4 bosons with linear and harmonic forces in 2D

In the 2D continuum (ħ = 1), 4 bosons have H = Σ pᵢ²/2 + Σ (rᵢⱼ + rᵢⱼ²/10), with 6 pairs. Bound the lowest energy E at zero total momentum.

Final and intermediate bounds are rounded outwards (lower ones down, upper ones up), with their coefficients rounded in the safe direction. Gaps come from the printed numbers.

1. Hall and Post's identity. At zero total momentum Σ pᵢ² = Σ (pᵢ − pⱼ)²/4, so H is 1/2 of a sum over pairs of h = −∇² + 2r + r²/5.

2. A Coulomb envelope. Positive powers of r are convex in 1/r, so they lie above their tangents, and −∇² − g/r ≥ −g²/(2ℓ + 1)² at angular momentum ℓ.
Touching at r = 0.6, h ≥ −∇² + 2.616 − 0.8064/r ≥ 2.616 − 0.8064²/1 ≥ 1.9657.
So E ≥ 3·1.9657 ≥ 5.897.

3. Local energies. If φu > 0 and Q = r(h − ε)(φu)/φ ≥ 0, then h ≥ ε at that angular momentum, by Barta's inequality. The polynomial u is the series solution of Q = 0, cut off and rounded down.
ε = 2.72, φ = exp(−1.2r − 0.17r²): Q = −ru″ − (1 − 2.4r − 0.68r²)u′ + (1.2 − 3.48r + 1.184r² + 0.0844r³)u.
Then u = 1 + 1.2r gives Q ≥ 0.84r − 2.18r² + 1.50r³ + 0.101r⁴ ≥ 0, as 2.18² ≤ 4·0.84·1.50.
ε = 2.90, φ = exp(−1.7r − 0.17r²): Q = −ru″ − (1 − 3.4r − 0.68r²)u′ + (1.7 − 5.11r + 0.844r² + 0.0844r³)u.
Then u = 1 + 1.7r + 0.89r² gives Q ≥ 0.878r² − 1.82r³ + 0.894r⁴ + 0.0751r⁵ ≥ r²(r − 0.92)²(1.03 + 0.0751r), term by term.
ε = 2.93, φ = exp(−2r − 0.17r²): Q = −ru″ − (1 − 4r − 0.68r²)u′ + (2 − 6.25r + 0.64r² + 0.0844r³)u.
Then u = 1 + 2r + 1.437r² + 0.43r³ gives Q ≥ 0.002r + 0.35747r³ − 0.72182r⁴ + 0.39648r⁵ + 0.036292r⁶ ≥ 0, as 0.72182² ≤ 4·0.35747·0.39648.
ε = 2.955, φ = exp(−2.3r − 0.17r²): Q = −ru″ − (1 − 4.6r − 0.68r²)u′ + (2.3 − 7.565r + 0.436r² + 0.0844r³)u.
Then u = 1 + 2.3r + 2.076r² + 0.9416r³ + 0.2103r⁴ gives Q ≥ 0.001r + 0.0001r² + 0.00058r³ + 0.25012r⁴ − 0.43316r⁵ + 0.17116r⁶ + 0.017749r⁷ ≥ r⁴(r − 1.09)²(0.2098 + 0.017749r), term by term.
The first polynomial gives E ≥ 3·2.72 = 8.16, and the last E ≥ 3·2.955 = 8.865.

4. A trial state. With all 4 in exp(−r²/2), the relative motion has the oscillator energy 3, half of it kinetic, and Σ⟨rᵢⱼ⟩ = 6·√(π/2) ≤ 7.5199 and Σ⟨rᵢⱼ²⟩ = 6·2 = 12.

5. The upper bound. Stretching that state by t gives ⟨H⟩ ≤ 3/(2t²) + 7.5199t + 1.2t². At t = 0.69, E ≤ 8.911.

Result: 8.865 ≤ E ≤ 8.911. Relative to the trial state's kinetic energy, (3/2)/0.69² ≈ 3.15, the gaps are 95.7% (Coulomb envelope), 23.8% (first polynomial) and 1.5% (last polynomial). The pair's numerical solution, which guided each ε, would give 8.888 (uncertified).

Second case. 4 bosons have H = Σ pᵢ²/2 + Σ (rᵢⱼ + rᵢⱼ²), with 6 pairs.

1. Hall and Post's identity. At zero total momentum Σ pᵢ² = Σ (pᵢ − pⱼ)²/4, so H is 1/2 of a sum over pairs of h = −∇² + 2r + 2r².

2. A Coulomb envelope.
Touching at r = 0.5, h ≥ −∇² + 3.5 − 1/r ≥ 3.5 − 1²/1 = 2.5.
So E ≥ 3·2.5 = 7.5.

3. Local energies.
ε = 4.06, φ = exp(−1.1r − 0.56r²): Q = −ru″ − (1 − 2.2r − 2.24r²)u′ + (1.1 − 3.03r − 0.464r² + 0.7456r³)u.
Then u = 1 + 1.1r gives Q ≥ 0.6r − 1.34r² + 0.235r³ + 0.820r⁴ ≥ r(r − 0.65)²(1.30 + 0.820r), term by term.
ε = 4.18, φ = exp(−1.5r − 0.56r²): Q = −ru″ − (1 − 3r − 2.24r²)u′ + (1.5 − 4.19r − 1.36r² + 0.7456r³)u.
Then u = 1 + 1.5r + 0.64r² gives Q ≥ 0.515r² − 1.11r³ + 0.248r⁴ + 0.477r⁵ ≥ r²(r − 0.73)²(0.944 + 0.477r), term by term.
ε = 4.207, φ = exp(−1.9r − 0.56r²): Q = −ru″ − (1 − 3.8r − 2.24r²)u′ + (1.9 − 5.577r − 2.256r² + 0.7456r³)u.
Then u = 1 + 1.9r + 1.313r² + 0.4308r³ gives Q ≥ 0.001r + 0.74847r³ − 1.0531r⁴ + 0.007088r⁵ + 0.32120r⁶ ≥ r³(r − 1.04)²(0.6751 + 0.32120r), term by term.
The first polynomial gives E ≥ 3·4.06 = 12.18, and the last E ≥ 3·4.207 = 12.621.

4. A trial state. As in the last case.

5. The upper bound. Stretching that state by t gives ⟨H⟩ ≤ 3/(2t²) + 7.5199t + 12t². At t = 0.53, E ≤ 12.697.

Result: 12.621 ≤ E ≤ 12.697. Relative to the trial state's kinetic energy, (3/2)/0.53² ≈ 5.34, the gaps are 97.3% (Coulomb envelope), 9.7% (first polynomial) and 1.4% (last polynomial). The pair's numerical solution would give 12.689 (uncertified).